Necessary and sufficient conditions for the well e^(−r) − e^(−8r) to bind

In the continuum in three dimensions, H = −∇² − g v(r) (ħ = 1, mass ½), with v(r) = e^(−r) − e^(−8r). For angular momenta ℓ = 0, 1, 2, 3, 5, 7 and 10, bound the coupling at which the first bound state appears.

Bounds and their coefficients are rounded outwards (lower bounds down, sufficient couplings up). The table of lower bounds and the errors come from the printed numbers.

With t = ln r and λ = ℓ + ½, a sector binds exactly when some w(t), which stands for √r times the radial function, has ∫(w′² + λ²w²) dt < g∫q w² dt, where q = r²v. Hölder's inequality and the sharp Sobolev inequality on the line then require g^p I(p) ≥ C(2λ)^(2p−1), with I(p) = ∫q^p dt and C = p^p Γ(p)²/((p − 1)^(p−1) Γ(2p)) (Glaser–Martin–Grosse–Thirring). p = 1 is Bargmann's condition.

I(1) = ∫ [r e^(−r) − r e^(−8r)] dr = 1 − 1/64 = 63/64 = 0.984375, so g ≥ 128λ/63
I(5/4) = ∫ r^(3/2) (e^(−r) − e^(−8r))^(5/4) dr ≈ 0.752718, so g ≥ 3.2363λ^(6/5)
I(3/2) = ∫ r²(e^(−r) − e^(−8r))^(3/2) dr ≈ 0.587923, so g ≥ 3.6388λ^(4/3)
I(2) = ∫ [r³e^(−2r) − 2r³e^(−9r) + r³e^(−16r)] dr = 3/8 − 4/2187 + 3/32768 = 26749345/71663616 ≈ 0.373263, so g ≥ 3.7800λ^(3/2)
I(3) = ∫ [r⁵e^(−3r) − 3r⁵e^(−10r) + 3r⁵e^(−17r) − r⁵e^(−24r)] dr = 40/243 − 9/25000 + 360/24137569 − 5/7962624 ≈ 0.164263, so g ≥ 3.5258λ^(5/3)
I(4) = ∫ [r⁷e^(−4r) − 4r⁷e^(−11r) + 6r⁷e^(−18r) − 4r⁷e^(−25r) + r⁷e^(−32r)] dr ≈ 0.0768129, so g ≥ 3.2593λ^(7/4)
I(6) = ∫ [r¹¹e^(−6r) − 6r¹¹e^(−13r) + 15r¹¹e^(−20r) − 20r¹¹e^(−27r) + 15r¹¹e^(−34r) − 6r¹¹e^(−41r) + r¹¹e^(−48r)] dr ≈ 0.0183274, so g ≥ 2.9056λ^(11/6)
p → ∞ is Hardy's bound. q peaks at r ≈ 2.00, where dq/dr = 2r(4r − 1)e^(−8r) − r(r − 2)e^(−r) vanishes, and q ≤ 0.54135 gives g ≥ 1.8472λ².

The resulting lower bounds on g are:
ℓ | p = 1 | 5/4 | 3/2 | 2 | 3 | 4 | 6 | ∞
0 | 1.01 | 1.408 | 1.4440 | 1.33 | 1.11 | 0.968 | 0.815 | 0.461
1 | 3.04 | 5.26 | 6.24 | 6.94 | 6.93 | 6.62 | 6.11 | 4.15
2 | 5.07 | 9.71 | 12.3 | 14.9 | 16.236 | 16.20 | 15.58 | 11.5
3 | 7.11 | 14.5 | 19.3 | 24.7 | 28.44 | 29.190 | 28.88 | 22.6
5 | 11.1 | 25.0 | 35.3 | 48.7 | 60.4 | 64.3 | 66.155 | 55.8
7 | 15.2 | 36.3 | 53.4 | 77.6 | 101 | 110.7 | 116.8 | 103
10 | 21.3 | 54.3 | 83.6 | 128 | 177 | 199 | 216.4 | 203

Martin's s-wave condition is g² ∫v dr ∫r²v dr ≥ 1. Here ∫v dr = 1 − 1/8 = 7/8 = 0.875 and ∫r²v dr = 2 − 1/256 = 511/256 ≈ 1.99609, so g ≥ 0.75.

Any trial w gives a sufficient coupling, the left side's integral over the right's. Calogero's has a kink at r = R, and the Sobolev optimizers are smooth.
ℓ = 0: √min(r/R, R/r) with R = 1.8 gives 1/0.59468, or 1.69. √sech(ln(r/1.7)) gives (3π/8)/0.809348, or 1.4557.
ℓ = 1: min(r/R, R/r)^(3/2) with R = 1.9 gives 3/0.30857, or 9.73. sech(3 ln(r/1.8)/2) gives 4/0.561314, or 7.127.
ℓ = 2: min(r/R, R/r)^(5/2) with R = 2 gives 5/0.20209, or 24.8. sech²(5 ln(r/1.9)/4) gives 8/0.488773, or 16.368.
ℓ = 3: min(r/R, R/r)^(7/2) with R = 2 gives 7/0.14895, or 47.0. sech³(7 ln(r/1.9)/6) gives (64/5)/0.436833, or 29.302.
ℓ = 5: min(r/R, R/r)^(11/2) with R = 2 gives 11/0.096864, or 113.6. sech⁵(11 ln(r/1.9)/10) gives (512/21)/0.367929, or 66.266.
ℓ = 7: min(r/R, R/r)^(15/2) with R = 2 gives 15/0.071551, or 210. sech⁸(15 ln(r/1.9)/16) gives (98304/2431)/0.342520, or 118.06.
ℓ = 10: min(r/R, R/r)^(21/2) with R = 2 gives 21/0.051325, or 410. sech⁸(21 ln(r/2)/16) gives (688128/12155)/0.252886, or 223.87.

A validated node count gives the true thresholds, and relative errors are measured from the middle of its interval. The table has them for the better upper bound and for the best finite p above. Its last columns share out the latter's loss, unless that is negligible, between the two inequalities, in the true state (uncertified).
ℓ | between | upper bound's error | p | its error | Hölder's share | Sobolev's
0 | 1.45340 and 1.45341 | 0.16% | 3/2 | 0.65% | 83% | 17%
1 | 7.0569 and 7.0570 | 0.99% | 2 | 1.7% | 62% | 38%
2 | 16.3193 and 16.3194 | 0.30% | 3 | 0.51% | 64% | 36%
3 | 29.2636 and 29.2637 | 0.13% | 4 | 0.25% | 66% | 34%
5 | 66.2223 and 66.2224 | 0.066% | 6 | 0.10% | 67% | 33%
7 | 117.952 and 117.953 | 0.091% | 6 | 0.98% | 54% | 46%
10 | 223.251 and 223.252 | 0.28% | 6 | 3.1% | 53% | 47%